Onsager's bound for 9 line charges in a round harmonic trap

9 classical line charges (or point vortices) move in a plane: 6 of kind A (charge q = 1) and 3 of kind B (charge q = 4). A pair at distance r has the energy −qq′ ln r, and the trap gives each particle qρ²/2, where ρ is its distance from the centre. Enclose the lowest energy E₀.

Bounds are rounded outwards (lower ones down, upper ones up). Gaps come from the printed bounds.

Onsager's idea is to smear each charge over a disc of radius a. By Newton's theorem that can only lower the repulsions, and it adds the self-energy q²(1/8 − ½ ln a). The result is a charged fluid, whose energy is convex in its density, so it can't lie below the fluid's equilibrium.

The fluid. A layer that encloses the charge y balances at ρ² = y, and adds (y/2)(1 − ln y) per unit charge, whose integral is y²(3/8 − ¼ ln y). Here y runs from 0 to 18, so ρ runs from 0 to 4.2426 and the energy is −112.6201.

Smearing also raises a particle's trap energy by (1/4)qa². The two costs are least at a² = q, when the disc has the fluid's density, and then total q²(3/8 − ½ ln a). The table uses the unrounded a.
kind | a | cost each | cost in all
A | 1 | 0.375 | 2.2500
B | 2 | 0.454823 | 1.3645
Subtracting 3.6145 gives E₀ ≥ −116.235.

The best of 300 numerical descents gives −116.235 ≤ E₀ ≤ −116.006. Its particles lie at these ρ:
kind | fluid | crystal | 2a | median distance to the nearest particle of any kind
A | 0.00–4.24 | 1 at 1.50, 5 at 3.36–3.58 | 2.00 | 1.83
B | 0.00–4.24 | 3 at 2.43–2.44 | 4.00 | 2.63

Overlapping discs account for 8.2% of the gap (uncertified, from unrounded values): 3 AA pairs within 2.00, the closest at 1.79 (0.4%); 8 AB pairs within 3.00, the closest at 2.63 (6.7%) and 2 BB pairs within 4.00, the closest at 3.74 (1.1%). The rest is the smeared crystal's energy above the fluid's. Relative to Σq² = 54, the gap is 0.42%. Other shapes, each at its best size, do no better:
smearing | lower bound | gap
hollow rings | −118.85 | 5.3%
Gaussian clouds | −117.28 | 2.4%
discs of one radius, 1.732 | −118.04 | 3.8%